A sum of squares for six Majorana fermions with seven couplings

The γᵢ are Hermitian, with γᵢγⱼ + γⱼγᵢ = 2δᵢⱼ, and act on 8 states, of both fermion parities. A string is a Hermitian product such as iγ₁γ₂, and squares to 1. Enclose the lowest eigenvalue E₀ of
  (a) H = iγ₁γ₂ + 2iγ₁γ₄ − 2iγ₂γ₅ − 3γ₁γ₂γ₅γ₆ + 2γ₂γ₃γ₄γ₅ + γ₂γ₄γ₅γ₆ + 3γ₃γ₄γ₅γ₆
  (b) H = iγ₁γ₂ + 2iγ₁γ₄ − iγ₂γ₅ + γ₁γ₂γ₅γ₆ + γ₂γ₃γ₄γ₅ + 2γ₂γ₄γ₅γ₆ + γ₃γ₄γ₅γ₆

Bounds are rounded outwards (lower ones down, upper ones up). Unless stated otherwise, percentages come from the rounded numbers as printed.

(a) Giving each term its own lowest eigenvalue, E₀ ≥ −14. The aim is to write the energy as a constant plus squares A†A, whose means cannot be negative. Take
  A₁ = 9 − 20γ₁γ₂γ₅γ₆ + 3γ₁γ₄ + 6iγ₂γ₄γ₅γ₆ + 7γ₁γ₂γ₃γ₄ + 7γ₁γ₃γ₄γ₆
    A₁†A₁ = 624 − 360γ₁γ₂γ₅γ₆ + 240iγ₁γ₄ + 120γ₂γ₄γ₅γ₆ + 126γ₁γ₂γ₃γ₄ + 126γ₁γ₃γ₄γ₆ + 280γ₃γ₄γ₅γ₆ + 280γ₂γ₃γ₄γ₅
  A₂ = 6 − 4iγ₂γ₅ − 3γ₁γ₅ − 2γ₁γ₂γ₃γ₄ − 2γ₁γ₃γ₄γ₆
    A₂†A₂ = 69 − 48iγ₂γ₅ − 24γ₁γ₂γ₃γ₄ − 24γ₁γ₃γ₄γ₆ + 24iγ₁γ₂ + 16iγ₁γ₂γ₃γ₄γ₅γ₆ − 12γ₂γ₃γ₄γ₅ + 12γ₃γ₄γ₅γ₆
Let W = A₁†A₁ + 5A₂†A₂, and compare it with the energy term by term:
operator | coefficient in W | in 120H
iγ₁γ₂ | 5·24 = 120 | 120
iγ₁γ₄ | 240 | 240
iγ₂γ₅ | 5·(−48) = −240 | −240
γ₁γ₂γ₅γ₆ | −360 | −360
γ₂γ₃γ₄γ₅ | 280 + 5·(−12) = 220 | 240
γ₂γ₄γ₅γ₆ | 120 | 120
γ₃γ₄γ₅γ₆ | 280 + 5·12 = 340 | 360
γ₁γ₂γ₃γ₄ | 126 + 5·(−24) = 6 | 0
γ₁γ₃γ₄γ₆ | 126 + 5·(−24) = 6 | 0
iγ₁γ₂γ₃γ₄γ₅γ₆ | 5·16 = 80 | 0
1 | 624 + 5·69 = 969 | 0
So 120H = W − 969 + 20γ₂γ₃γ₄γ₅ + 20γ₃γ₄γ₅γ₆ − 6γ₁γ₂γ₃γ₄ − 6γ₁γ₃γ₄γ₆ − 80iγ₁γ₂γ₃γ₄γ₅γ₆. As ⟨W⟩ ≥ 0 and no string's mean exceeds 1 in size, E₀ ≥ (−969 − 20 − 20 − 6 − 6 − 80)/120 = −9.175.

For an upper bound, start from the state with iγ₁γ₂ = −1, iγ₃γ₄ = iγ₅γ₆ = 1. With c = cos θ and s = sin θ, U = exp(iθG/2) has U†PU = cP + i·sPG if P anticommutes with G. Apply U in turn for
  G = iγ₁γ₅, c₁ = 21/29, s₁ = 20/29
  G = γ₂γ₄γ₅γ₆, c₂ = 24/25, s₂ = −7/25
Only products of the fixed strings have nonzero means in the starting state, so ⟨iγ₁γ₂⟩ = ⟨γ₃γ₄γ₅γ₆⟩ = −c₁c₂ = −504/725, ⟨iγ₁γ₄⟩ = s₂ = −7/25, ⟨iγ₂γ₅⟩ = s₁ = 20/29, ⟨γ₁γ₂γ₅γ₆⟩ = c₂ = 24/25, ⟨γ₂γ₃γ₄γ₅⟩ = −s₁c₂ = −96/145, ⟨γ₂γ₄γ₅γ₆⟩ = 0. This gives ⟨H⟩ = −504/725 + 2·(−7/25) − 2·(20/29) − 3·(24/25) + 2·(−96/145) + 3·(−504/725) = −1294/145 ≤ −8.9241.

Hence −9.175 ≤ E₀ ≤ −8.9241, a gap of 2.8% of the trial energy's depth below the spectrum's mean (at 0). Numerically (uncertified) E₀ ≈ −9.0158, so the lower bound has 63% of the slack. Of the unrounded lower bound's slack in the ground state, in shares rounded to add up, the squares in turn hold 6%, 7%, and the leftover terms 87%.

(b) Term by term, E₀ ≥ −9. Take
  A₁ = iγ₁γ₂ + γ₁γ₅ + γ₂γ₆ − iγ₅γ₆
    A₁†A₁ = 4 − 4iγ₂γ₅ + 4iγ₁γ₆ + 4γ₁γ₂γ₅γ₆
  A₂ = 5γ₂ + 10γ₄ − 5γ₆ − 9iγ₁ + 3γ₂γ₃γ₅ + 3γ₂γ₄γ₅ + 3γ₃γ₄γ₅ − 6γ₂γ₅γ₆ − 3γ₃γ₅γ₆ + 3γ₄γ₅γ₆
    A₂†A₂ = 312 + 90iγ₁γ₂ + 90γ₂γ₃γ₄γ₅ + 180γ₂γ₄γ₅γ₆ + 180iγ₁γ₄ + 90γ₃γ₄γ₅γ₆ − 90iγ₁γ₆
Let W = 45A₁†A₁ + 2A₂†A₂:
operator | in W | in 180H
iγ₁γ₂ | 2·90 = 180 | 180
iγ₁γ₄ | 2·180 = 360 | 360
iγ₂γ₅ | 45·(−4) = −180 | −180
γ₁γ₂γ₅γ₆ | 45·4 = 180 | 180
γ₂γ₃γ₄γ₅ | 2·90 = 180 | 180
γ₂γ₄γ₅γ₆ | 2·180 = 360 | 360
γ₃γ₄γ₅γ₆ | 2·90 = 180 | 180
iγ₁γ₆ | 45·4 + 2·(−90) = 0 | 0
1 | 45·4 + 2·312 = 804 | 0
So 180H = W − 804. As ⟨W⟩ ≥ 0, E₀ ≥ −67/15 ≥ −4.4667.

For an upper bound, start from the uniform mixture with iγ₁γ₄ = −1, iγ₂γ₅ = 1. Apply U in turn for
  G = γ₁γ₂γ₅γ₆, c₁ = 21/29, s₁ = 20/29
  G = γ₂γ₄γ₅γ₆, c₂ = 15/17, s₂ = −8/17
  G = iγ₁γ₅, c₃ = 24/25, s₃ = −7/25
  G = γ₂γ₃γ₄γ₆, c₄ = 24/25, s₄ = 7/25
Then ⟨iγ₁γ₂⟩ = s₃c₄ = −168/625, ⟨iγ₁γ₄⟩ = −c₁c₂c₃c₄ = −36288/61625, ⟨iγ₂γ₅⟩ = c₃c₄ = 576/625, ⟨γ₁γ₂γ₅γ₆⟩ = c₁s₂ = −168/493, ⟨γ₂γ₃γ₄γ₅⟩ = −c₁s₂s₃s₄ = −8232/308125, ⟨γ₂γ₄γ₅γ₆⟩ = −s₁c₃c₄ = −2304/3625, ⟨γ₃γ₄γ₅γ₆⟩ = −c₃s₄ = −168/625. This gives ⟨H⟩ = −168/625 + 2·(−36288/61625) − 576/625 − 168/493 − 8232/308125 + 2·(−2304/3625) − 168/625 ≤ −4.2755.

Hence −4.4667 ≤ E₀ ≤ −4.2755, a gap of 4.5% of the trial energy's depth below the spectrum's mean (at 0). Numerically E₀ ≈ −4.4641, so the upper bound has 99% of the slack. The squares hold 0%, 100%.